Three different atoms in a one-dimensional trap

Atoms A, B and C of masses 1, 4 and 1 move on a continuous line, each in a harmonic trap with ħ = ω = 1. Pairs repel by gδ(x − x′), with g(AB) = 2, g(AC) = 1 and g(BC) = 0.5. E is the lowest level of even parity of the internal motion, without the centre of mass's ½.

Bounds are rounded outwards (lower ones down, upper ones up). Gaps come from the printed numbers.

In mass-scaled coordinates this is a plane oscillator, where a pair of reduced mass μ makes a δ line of strength γ = g√μ: 2√(4/5) = 1.7889 for AB, 1√(1/2) = 0.70711 for AC and 0.5√(4/5) = 0.44721 for BC. Each ordering fills a wedge of angle φ, with cos²φ = (4/5) × (1/2)/1² = 2/5 (50.768°) for BAC, cos²φ = (4/5) × (4/5)/4² = 1/25 (78.463°) for ABC and cos²φ = (1/2) × (4/5)/1² = 2/5 (50.768°) for ACB. Free levels are 1, 3, 3, 3, 5, 5, 5, 5, …, and hard cores on all three pairs give 1 + 180°/78.463° in ABC, so 1 ≤ E ≤ 3.295.

In the free state with (0, 0) quanta along and across AB, √π V = 1.7889 + 0.70711 + 0.44721 ≈ 2.943, so first order estimates 1 + 2.943/√π = 2.660.

Weinstein weakens each line by letting it act on only n Hermite modes. With G their free resolvent, each negative eigenvalue of 1/γ + G(ε) is a level lifted above ε. Take ε = 1.92 and the mode exp(−x²/2), which leaves 1.42 for the motion across. On one line G = Γ(−0.46)/2Γ(0.04) = −0.0731. Between lines √π G = Σⱼ C(2j, j) 4⁻ʲ cos²ʲφ/(2j + 1 − ε):
AB and AC: −1/0.92 + (1/5)/1.08 + (3/50)/3.08 + (1/50)/5.08 + (7/1000)/7.08 + …, so the whole series gives G = −0.4948
AB and BC: −1/0.92 + (1/50)/1.08 + (3/5000)/3.08 + 2.00×10⁻⁵/5.08 + 7.00×10⁻⁷/7.08 + …, so G = −0.6027
AC and BC: −1/0.92 + (1/5)/1.08 + (3/50)/3.08 + (1/50)/5.08 + (7/1000)/7.08 + …, so G = −0.4948.
On AB, AC and BC, 1/γ + G = [[0.5590 − 0.0731, −0.4948, −0.6027], [−0.4948, 1.4142 − 0.0731, −0.4948], [−0.6027, −0.4948, 2.2361 − 0.0731]], with eigenvalues −0.0056, 1.53 and 2.46. Of one free level under 1.92, none can stay, so E ≥ 1.92. At 1.97, [[0.532, −0.458, −0.571], [−0.458, 1.387, −0.458], [−0.571, −0.458, 2.209]] lifts zero of one, too few.

Rayleigh–Ritz with polynomials in each wedge's polar coordinates gives upper bounds. Gaps are relative to the shift from 1, about 1.01.
n | trial functions | lower | upper | gap | time
1 | 7 | 1.922 | 2.015 | 9.2% | 70 ms
2 | 19 | 1.997 | 2.010 | 1.3% | 70 ms
4 | 61 | 2.0065 | 2.0092 | 0.27% | 90 ms
8 | 127 | 2.00840 | 2.00913 | 0.072% | 0.11 s
16 | 271 | 2.00889 | 2.00913 | 0.024% | 0.24 s
32 | 433 | 2.009050 | 2.009126 | 0.0075% | 0.62 s
So 2.009050 ≤ E ≤ 2.009126. Eight modes give 1.498 without AB (whose trial ⟨V⟩ is 0.246), 1.761 without AC (whose trial ⟨V⟩ is 0.173) and 1.791 without BC (whose trial ⟨V⟩ is 0.181).

The same methods enclose the other low levels of this symmetry.
level | free | bounds (lower at n = 8) | all cores hard
second | 3 | [3.252651, 3.252667] | 1 + 180°/50.768° ≈ 4.546 in BAC
third | 3 | [3.618775, 3.618828] | 1 + 180°/50.768° ≈ 4.546 in ACB
fourth | 3 | [3.8753, 3.8769] | 3 + 180°/78.463° ≈ 5.294 in ABC
fifth | 5 | [5.070199, 5.070200] | 1 + 360°/78.463° ≈ 5.588 in ABC
sixth | 5 | [5.223382, 5.223414] | 3 + 180°/50.768° ≈ 6.546 in BAC

Scaling all couplings:
g(AB), g(AC), g(BC) | lower at n = 16 | upper
0.2, 0.1, 0.05 | 1.1566069 | 1.1566084
1, 0.5, 0.25 | 1.631487 | 1.631562
4, 2, 1 | 2.43529 | 2.43567
20, 10, 5 | 3.10039 | 3.10054